Sharing the field among bonds: the XYZ model in a field on a graph of six sites and seven bonds

Each site has a spin ½ with Pauli matrices X, Y, Z, and a string is a product of these. Enclose the lowest eigenvalue E₀ of
  (a) H = −3X₁X₂ − 2X₁X₃ − 3X₂X₃ − 2X₂X₄ − Y₂Y₄ − 4X₃X₅ − 4X₄X₅ − Y₄Y₅ − 4X₄X₆ − Y₄Y₆ + Z₄Z₆ − 8Z₁ − 4Z₂ − 6Z₃ − 4Z₄ − 8Z₅ − 8Z₆
  (b) H = −3X₁X₂ + Z₁Z₂ − 7X₁X₃ − Y₁Y₃ + Z₁Z₃ − 2X₂X₃ + Y₂Y₃ + 2Z₂Z₃ − 8X₂X₄ − 2Y₂Y₄ − 3X₃X₅ + Z₃Z₅ − 7X₄X₅ − Y₄Y₅ + Z₄Z₅ − 2X₄X₆ + Y₄Y₆ + 2Z₄Z₆ − 6Z₁ − 8Z₂ − 8Z₃ − 10Z₄ − 6Z₅ − 2Z₆
  (c) H = −2X₁X₂ − Y₁Y₂ − 5X₁X₃ − Y₁Y₃ − 5X₂X₃ − Z₂Z₃ − 2X₂X₄ − Y₂Y₄ − 2X₃X₅ − Y₃Y₅ − 2X₄X₅ − Z₄Z₅ − 2X₄X₆ − Y₄Y₆ − Z₄Z₆ − 8Z₁ − 4Z₂ − Z₃ − 4Z₄ − 8Z₅ − Z₆

Bounds are rounded outwards (lower ones down, upper ones up). Percentages come from the rounded numbers as printed.

(a) Giving each term its own lowest eigenvalue, E₀ ≥ −64. On one bond, ZZ = q = ±1 is conserved, so YY = −qXX and the second Z is q times the first. That leaves two anticommuting strings, so xXX + yYY + zZZ with fields −b and −b′ has the lowest level qz − √((x − qy)² + (b + qb′)²), listed below for q = 1 and then −1. Each site's field may be divided among its bonds so as to raise the total. Split H into the left sides of
  −3X₁X₂ − (9/2)Z₁ − (1/2)Z₂ ≥ min(−√(3² + 5²), −√(3² + 4²)) = −√34
  −2X₁X₃ − (7/2)Z₁ ≥ min(−√(2² + (7/2)²), −√(2² + (7/2)²)) = −√65/2
  −3X₂X₃ − 2Z₂ − (7/2)Z₃ ≥ min(−√(3² + (11/2)²), −√(3² + (3/2)²)) = −√157/2
  −2X₂X₄ − Y₂Y₄ − (3/2)Z₂ − (3/2)Z₄ ≥ min(−√(1² + 3²), −√(3² + 0²)) = −√10
  −4X₃X₅ − (5/2)Z₃ − 4Z₅ ≥ min(−√(4² + (13/2)²), −√(4² + (3/2)²)) = −√233/2
  −4X₄X₅ − Y₄Y₅ − Z₄ − 4Z₅ ≥ min(−√(3² + 5²), −√(5² + 3²)) = −√34
  −4X₄X₆ − Y₄Y₆ + Z₄Z₆ − (3/2)Z₄ − 8Z₆ ≥ min(1 − √(3² + (19/2)²), −1 − √(5² + (13/2)²)) = −1 − √269/2
So E₀ ≥ −41.9531.

For an upper bound, take these blocks side by side (unnormalized, with Z = 1 on ↑):
  5|↑↑⟩ + 2|↑↓⟩ + |↓↑⟩ + |↓↓⟩ on sites 1 and 2, with ⟨X₁⟩ = ⟨X₁X₂⟩ = 14/31, ⟨Z₁⟩ = 27/31, ⟨X₂⟩ = 22/31, ⟨Y₂⟩ = 0, ⟨Z₂⟩ = 21/31
  6|↑↑⟩ + 2|↑↓⟩ + 2|↓↑⟩ + |↓↓⟩ on sites 3 and 5, with ⟨X₃⟩ = ⟨X₅⟩ = 28/45, ⟨Z₃⟩ = ⟨Z₅⟩ = 7/9, ⟨Y₅⟩ = 0, ⟨X₃X₅⟩ = 4/9
  5|↑↑⟩ + |↑↓⟩ + 3|↓↑⟩ + |↓↓⟩ on sites 4 and 6, with ⟨X₄⟩ = ⟨Z₆⟩ = 8/9, ⟨Y₄⟩ = 0, ⟨Z₄⟩ = ⟨X₄X₆⟩ = ⟨Z₄Z₆⟩ = 4/9, ⟨Y₄Y₆⟩ = −1/9
A term's mean is the product of its parts' means in the blocks. This gives ⟨H⟩ = −3·(14/31) − 2·(14/31)·(28/45) − 3·(22/31)·(28/45) − 2·(22/31)·(8/9) − 4·(4/9) − 4·(8/9)·(28/45) − 4·(4/9) + 1/9 + 4/9 − 8·(27/31) − 4·(21/31) − 6·(7/9) − 4·(4/9) − 8·(7/9) − 8·(8/9) ≤ −39.1707.

Hence −41.9531 ≤ E₀ ≤ −39.1707, a gap of 7.1% of the trial energy's depth below the spectrum's mean (at 0). Numerically (uncertified) E₀ ≈ −40.1092, so the lower bound has 66% of the slack.

(b) Term by term, E₀ ≥ −86. Split H into the left sides of
  −3X₁X₂ + Z₁Z₂ − 2Z₁ − 2Z₂ ≥ min(1 − √(3² + 4²), −1 − √(3² + 0²)) = −4
  −7X₁X₃ − Y₁Y₃ + Z₁Z₃ − 4Z₁ − 4Z₃ ≥ min(1 − √(6² + 8²), −1 − √(8² + 0²)) = −9
  −2X₂X₃ + Y₂Y₃ + 2Z₂Z₃ − 2Z₂ − 2Z₃ ≥ min(2 − √(3² + 4²), −2 − √(1² + 0²)) = −3
  −8X₂X₄ − 2Y₂Y₄ − 4Z₂ − 4Z₄ ≥ min(−√(6² + 8²), −√(10² + 0²)) = −10
  −3X₃X₅ + Z₃Z₅ − 2Z₃ − 2Z₅ ≥ −4
  −7X₄X₅ − Y₄Y₅ + Z₄Z₅ − 4Z₄ − 4Z₅ ≥ −9
  −2X₄X₆ + Y₄Y₆ + 2Z₄Z₆ − 2Z₄ − 2Z₆ ≥ −3
So E₀ ≥ −42.

Both values of q tie on every bond, as these fields are tuned to make a product state exact. With ⟨Z⟩ = 1/2 and ⟨X⟩ = √3/2 on every site, ⟨H⟩ = −32·(3/4) + 8·(1/4) − 40·(1/2) = −42. The bounds meet, so E₀ = −42.

(c) Term by term, E₀ ≥ −54. Split H into the left sides of
  −2X₁X₂ − Y₁Y₂ − 2Z₁ − Z₂ ≥ min(−√(1² + 3²), −√(3² + 1²)) = −√10
  −5X₁X₃ − Y₁Y₃ − 6Z₁ − Z₃ ≥ min(−√(4² + 7²), −√(6² + 5²)) = −√65
  −5X₂X₃ − Z₂Z₃ − 2Z₂ + (1/2)Z₃ ≥ min(−1 − √(5² + (3/2)²), 1 − √(5² + (5/2)²)) = −1 − √109/2
  −2X₂X₄ − Y₂Y₄ − Z₂ − 2Z₄ ≥ −√10
  −2X₃X₅ − Y₃Y₅ − (1/2)Z₃ − 4Z₅ ≥ min(−√(1² + (9/2)²), −√(3² + (7/2)²)) = −√85/2
  −2X₄X₅ − Z₄Z₅ − (3/2)Z₄ − 4Z₅ ≥ min(−1 − √(2² + (11/2)²), 1 − √(2² + (5/2)²)) = −1 − √137/2
  −2X₄X₆ − Y₄Y₆ − Z₄Z₆ − (1/2)Z₄ − Z₆ ≥ min(−1 − √(1² + (3/2)²), 1 − √(3² + (1/2)²)) = −1 − √13/2
So E₀ ≥ −34.8719.

For an upper bound, take these blocks side by side:
  7|↑↑↑⟩ + 3|↑↑↓⟩ + 2|↑↓↑⟩ + 4|↑↓↓⟩ + 2|↓↑↑⟩ + 2|↓↑↓⟩ + |↓↓↑⟩ + |↓↓↓⟩ on sites 1, 2 and 3, with ⟨Z₁⟩ = ⟨X₃⟩ = 17/22, ⟨X₂⟩ = 15/22, ⟨Y₂⟩ = ⟨Y₃⟩ = 0, ⟨Z₂⟩ = ⟨X₁X₂⟩ = 1/2, ⟨Z₃⟩ = 7/22, ⟨X₁X₃⟩ = ⟨Z₂Z₃⟩ = 13/22, ⟨Y₁Y₂⟩ = 1/22, ⟨Y₁Y₃⟩ = −3/22, ⟨X₂X₃⟩ = 19/22
  7|↑↑↑⟩ + |↑↑↓⟩ + |↑↓↑⟩ + |↓↑↑⟩ + |↓↑↓⟩ + |↓↓↑⟩ on sites 4, 5 and 6, with ⟨X₄⟩ = 1/3, ⟨Y₄⟩ = ⟨Y₅⟩ = 0, ⟨Z₄⟩ = ⟨Z₄Z₅⟩ = ⟨Z₄Z₆⟩ = 8/9, ⟨X₅⟩ = ⟨X₄X₅⟩ = ⟨X₄X₆⟩ = 8/27, ⟨Z₅⟩ = ⟨Z₆⟩ = 25/27, ⟨Y₄Y₆⟩ = −2/9
This gives ⟨H⟩ = −2·(1/2) − 1/22 − 5·(13/22) + 3/22 − 5·(19/22) − 13/22 − 2·(15/22)·(1/3) − 2·(17/22)·(8/27) − 2·(8/27) − 8/9 − 2·(8/27) + 2/9 − 8/9 − 8·(17/22) − 4·(1/2) − 7/22 − 4·(8/9) − 8·(25/27) − 25/27 = −886/27 ≤ −32.8148.

Hence −34.8719 ≤ E₀ ≤ −32.8148, a gap of 6.3% of the trial energy's depth below the spectrum's mean (at 0). Numerically E₀ ≈ −33.5444, so the lower bound has 65% of the slack.